Bottom of the lowest band, from local energies, in an orthorhombic lattice with space group Pnnm

A particle in the infinite continuum has H = −∇² + V, where

V = −4 C₁ + 5 C₂ + 8 C₃
C₁ = cos x cos y
C₂ = cos x cos z
C₃ = sin x sin y cos z

The coordinates are the phases bᵢ·r of the cell's reciprocal basis, so ∇² = ∂x² + 1.5∂y² + 2∂z², with energies in units of ħ²b₁²/2m. Reciprocal vectors G = (h, j, l) have integer entries, and |G|² = h² + 1.5j² + 2l². Bound the least energy E₀, which is measured from V's mean.

Bounds are rounded outwards (lower ones down, upper ones up). Percentages come from the printed numbers.

Term by term V ≥ −(4×1 + 5×1 + 8×1) = −17, and subdividing the cell proves V ≥ v = −9.87. To improve on E₀ ≥ −9.87, write H = (∇ + ∇S)†·(∇ + ∇S) + ε, with S real and periodic. Here ε = V + ∇²S − |∇S|² is the local energy of exp(−S). The first term is nonnegative and annihilates exp(−S), so min ε ≤ E₀ ≤ max ε (Barta).

Build S from C₁, C₂ and C₃. Each symmetrized wave C below has −∇²C = tC, so its coefficient in ∇Cᵢ·∇Cⱼ is that in CᵢCⱼ times (tᵢ + tⱼ − t)/2.

wave | t | size at most
C₁ | 2.5 | 1
C₂ | 3 | 1
C₃ | 4.5 | 1
C₄ = cos y cos z | 3.5 | 1
C₅ = cos 2x | 4 | 1
C₆ = sin 2x sin y | 5.5 | 1
C₇ = cos 2y | 6 | 1
C₈ = cos 2x cos y cos z | 7.5 | 1
C₉ = cos 2z | 8 | 1
C₁₀ = cos 2x cos 2y | 10 | 1
C₁₁ = sin 2x sin 2y cos z | 12 | 1
C₁₂ = cos 2x cos 2z | 12 | 1
C₁₃ = sin 2x sin y cos 2z | 13.5 | 1
C₁₄ = cos 2y cos 2z | 14 | 1
C₁₅ = cos 2x cos 2y cos 2z | 18 | 1

C₁² = 1/4 + (1/4) C₅ + (1/4) C₇ + (1/4) C₁₀, so |∇C₁|² = 5/8 + (1/8) C₅ − (1/8) C₇ − (5/8) C₁₀
C₁C₂ = (1/2) C₄ + (1/2) C₈, so ∇C₁·∇C₂ = (1/2) C₄ − (1/2) C₈
C₁C₃ = (1/4) C₁₁, so ∇C₁·∇C₃ = −(5/8) C₁₁
C₂² = 1/4 + (1/4) C₅ + (1/4) C₉ + (1/4) C₁₂, so |∇C₂|² = 3/4 + (1/4) C₅ − (1/4) C₉ − (3/4) C₁₂
C₂C₃ = (1/4) C₆ + (1/4) C₁₃, so ∇C₂·∇C₃ = (1/4) C₆ − (3/4) C₁₃
C₃² = 1/8 − (1/8) C₅ − (1/8) C₇ + (1/8) C₉ + (1/8) C₁₀ − (1/8) C₁₂ − (1/8) C₁₄ + (1/8) C₁₅, so |∇C₃|² = 9/16 − (5/16) C₅ − (3/16) C₇ + (1/16) C₉ − (1/16) C₁₀ + (3/16) C₁₂ + (5/16) C₁₄ − (9/16) C₁₅

For S = s₁C₁ + s₂C₂ + s₃C₃, ε has mean −0.625 s₁² − 0.75 s₂² − 0.5625 s₃², and its terms include C₁ times −4 − 2.5 s₁, C₂ times 5 − 3 s₂ and C₃ times 8 − 4.5 s₃.

The coefficients −1.6, 5/3 and 16/9 would make ∇²S cancel V. Tuned for a term-by-term estimate, S = −0.21 C₁ + 0.44 C₂ + 0.88 C₃ gives
ε = −0.6083625 − 3.475 C₁ + 3.68 C₂ + 4.04 C₃ + 0.0924 C₄ + 0.1880875 C₅ − 0.1936 C₆ + 0.1507125 C₇ − 0.0924 C₈ + 0.0759625 C₁₀ − 0.231 C₁₁ + 0.5808 C₁₃ − 0.242 C₁₄ + 0.4356 C₁₅.
The waves add up to at most 13.478 in size, so E₀ ≥ −14.09, which is no better than v.

Tuned for the true minimum, S = −0.75 C₁ + 0.71 C₂ + 0.95 C₃ gives
ε = −1.23729375 − 2.125 C₁ + 2.87 C₂ + 3.725 C₃ + 0.5325 C₄ + 0.08569375 C₅ − 0.33725 C₆ + 0.23953125 C₇ − 0.5325 C₈ + 0.06961875 C₉ + 0.40796875 C₁₀ − 0.890625 C₁₁ + 0.20885625 C₁₂ + 1.01175 C₁₃ − 0.28203125 C₁₄ + 0.50765625 C₁₅.
Subdivision proves −5.30 ≤ ε ≤ 5.1 everywhere.

Since min ε is concave in S, it can be maximized numerically, and then proved by subdivision. The listed waves join S in order of their terms' sizes in the last ε above. The shortfall is measured from the upper end of −4.137 ≤ E₀ ≤ −4.136, which Ritz's method and a Schur complement give in 606 fully symmetric functions (the ground state is positive, so it has that symmetry).

waves in S | rounded coefficients of C₁, C₂, C₃ | E₀ ≥ | relative shortfall | time
C₁, C₂ and C₃ | −0.75, 0.71, 0.95 | −5.30 | 28% | 0.2 s
+ C₁₁, C₁₃ | −0.58, 0.84, 0.90 | −5.26 | 27% | 0.4 s
+ C₄, C₈, C₁₅ | −0.80, 1.0, 1.2 | −4.81 | 16% | 5.4 s
+ C₅, C₆, C₇, C₉, C₁₀, C₁₂, C₁₄ | −0.89, 1.1, 1.2 | −4.46 | 7.8% | 0.8 s
+ 15 more from the previous row's ε | −1.0, 1.2, 1.3 | −4.27 | 3.2% | 1.3 s

Second-order perturbation theory gives −4²×(1/4)/2.5 − 5²×(1/4)/3 − 8²×(1/8)/4.5 ≈ −5.461, which is provably too low, by about 32% of |E₀|.

Scale V by λ, and compare the first row's bound and relative shortfall with those of the Schur complement on the 6 functions of least t, which lowers λV among the rest to a floor proved afresh for each λ. Barta's bounds use the unrounded coefficients.

λ | E₀ at most | floor of λV | rounded coefficients in S | Barta | Schur
0.25 | −0.3365 | −2.47 | −0.25, 0.36, 0.36 | −0.701 (108%) | −0.3433 (2.0%)
1 | −4.136 | −9.87 | −0.75, 0.71, 0.95 | −5.30 (28%) | −6.31 (53%)
4 | −26.7 | −39.5 | −1.4, 1.6, 2.3 | −28.8 (7.9%) | −41.9 (57%)
16 | −130.5 | −158 | −2.6, 3.2, 5.2 | −134.5 (3.1%) | −188 (44%)

Barta's bound is the higher only at λ = 1, 4 and 16.